Anisotropic chiral Rabi model: which of two sectors lies lower

A doublet (σz = ±1, σ₊ = σ₋† = |↑⟩⟨↓|) couples to untruncated oscillators a and b. In units of a's quantum,
H = a†a + 0.75b†b + 1.5σz + 1.5(aσ₊ + a†σ₋) + (b†σ₊ + bσ₋).
E₁ is the lowest energy among the states that H connects to |0,0,↓⟩ (no quanta in a, none in b), and E₂ the same for |0,1,↓⟩. Enclose E₂ − E₁.

Bounds, which may include a small safety margin, are rounded outwards (lower ones down, upper ones up), and pivots are rounded down. Gaps come from the printed numbers.

First sector. aσ₊ annihilates |0,0,↓⟩, and b†σ₊ and a†σ₋ alternately generate |0,0,↓⟩, |0,1,↑⟩, |1,1,↓⟩, |1,2,↑⟩, |2,2,↓⟩, …. In this chain d(n) = ⟨n|H|n⟩ and β(n) = ⟨n−1|H|n⟩², counting sites from 0.
|j,j,↓⟩: d(2j) = j + 0.75j − 1.5 = 1.75j − 1.5, β(2j) = 2.25j.
|j,j+1,↑⟩: d(2j+1) = j + 0.75(j+1) + 1.5 = 1.75j + 2.25, β(2j+1) = j+1.
Thus d = −1.5, 2.25, 0.25, 4, 2, 5.75, 3.75, 7.5, … and β = 0, 1, 2.25, 2, 4.5, 3, 6.75, 4, ….

Second sector. aσ₊ annihilates |0,1,↓⟩, and b†σ₊ and a†σ₋ alternately generate |0,1,↓⟩, |0,2,↑⟩, |1,2,↓⟩, |1,3,↑⟩, |2,3,↓⟩, ….
|j,j+1,↓⟩: d(2j) = j + 0.75(j+1) − 1.5 = 1.75j − 0.75, β(2j) = 2.25j.
|j,j+2,↑⟩: d(2j+1) = j + 0.75(j+2) + 1.5 = 1.75j + 3, β(2j+1) = j+2.
Thus d = −0.75, 3, 1, 4.75, 2.75, 6.5, 4.5, 8.25, … and β = 0, 2, 2.25, 3, 4.5, 4, 6.75, 5, ….

In the first sector, ψ = (20, −7, 6, −2, 1) has Σψ² = 490 and Σdψ² = −600 + 110.25 + 9 + 16 + 2 = −462.75, and the links subtract 2(140√1 + 42√2.25 + 12√2 + 2√4.5) ≥ 448.42, so ⟨H⟩ ≤ (−462.75 − 448.42)/490 ≤ −1.859. For any weight q > 0, a link can lower the energy by at most qψ(n)² + (β/q)ψ(n−1)², by a completed square. So H ≥ diag R, with R(n) = d(n) − q(n) − β(n+1)/q(n+1) and q(0) = 0. In the second sector, q(2j) = 1.25j and q(2j+1) = 1.25(j+2) give
R(2j) = 1.75j − 0.75 − 1.25j − 0.8 = 0.5j − 1.55,
R(2j+1) = 1.75j + 3 − 1.25(j+2) − 1.8 = 0.5j − 1.3.
Beyond site 4, R(n) ≥ R(5) = −0.3 ≥ x = −1.393, so there the pivots of H − x, eliminated inwards by p(n) = d(n) − x − β(n+1)/p(n+1), are at least q(n). From q(5) = 5, rounding down:
p(4): 4.143 − 4/5 → 3.343
p(3): 6.143 − 4.5/3.343 → 4.796
p(2): 2.393 − 3/4.796 → 1.767
p(1): 4.393 − 2.25/1.767 → 3.119
p(0): 0.643 − 2/3.119 → 0.001
All are positive, so E₂ ≥ −1.393 > −1.859 ≥ E₁.

Conversely, for E₂, ψ = (50, −23, 19, −6, 3) has Σψ² = 3435 and Σdψ² = −1875 + 1587 + 361 + 171 + 24.75 = 268.75, and the links subtract 2(1150√2 + 437√2.25 + 114√3 + 18√4.5) ≥ 5034.9, so ⟨H⟩ ≤ (268.75 − 5034.9)/3435 ≤ −1.387. For E₁, q(2j) = 1.25j and q(2j+1) = 1.25(j+1) give
R(2j) = 1.75j − 1.5 − 1.25j − 0.8 = 0.5j − 2.3,
R(2j+1) = 1.75j + 2.25 − 1.25(j+1) − 1.8 = 0.5j − 0.8.
Beyond site 4, R(n) ≥ R(6) = −0.8 ≥ x = −1.864, and from q(5) = 3.75:
p(4): 3.864 − 3/3.75 → 3.064
p(3): 5.864 − 4.5/3.064 → 4.395
p(2): 2.114 − 2/4.395 → 1.658
p(1): 4.114 − 2.25/1.658 → 2.756
p(0): 0.364 − 1/2.756 → 0.001
Hence 0.466 ≤ E₂ − E₁ ≤ −1.387 + 1.864 = 0.477.

With more digits, and the two gaps' sum relative to the splitting of about 0.471:
last site kept | E₁ | E₂ | both gaps/splitting | decided | time
1 | [−1.93, −1.74] | [−1.50, −1.22] | 1.0 | yes | 6 ms
2 | [−1.902, −1.833] | [−1.413, −1.341] | 0.30 | yes | 5 ms
4 | [−1.8629, −1.8604] | [−1.3916, −1.3881] | 0.013 | yes | 7 ms
5 | [−1.86183, −1.86144] | [−1.39080, −1.39007] | 0.0024 | yes | 6 ms
7 | [−1.8617009, −1.8616945] | [−1.390539, −1.390526] | 4.1e-5 | yes | 7 ms
So 0.471155 ≤ E₂ − E₁ ≤ 0.471175 from the last row, against 0.75 without the coupling. The last row's upper states have ⟨a†a⟩ ≈ 0.0996, ⟨b†b⟩ ≈ 0.213 and ⟨σz⟩ ≈ −0.774, against ⟨a†a⟩ ≈ 0.131, ⟨b†b⟩ ≈ 1.29 and ⟨σz⟩ ≈ −0.674 (uncertified).

With the couplings scaled by λ:
λ | E₂ − E₁
0.25 | [0.733, 0.734]
0.5 | [0.681, 0.682]
0.75 | [0.592, 0.593]
1 | [0.471, 0.472]
1.25 | [0.346, 0.347]
1.5 | [0.254, 0.255]
2 | [0.164, 0.165]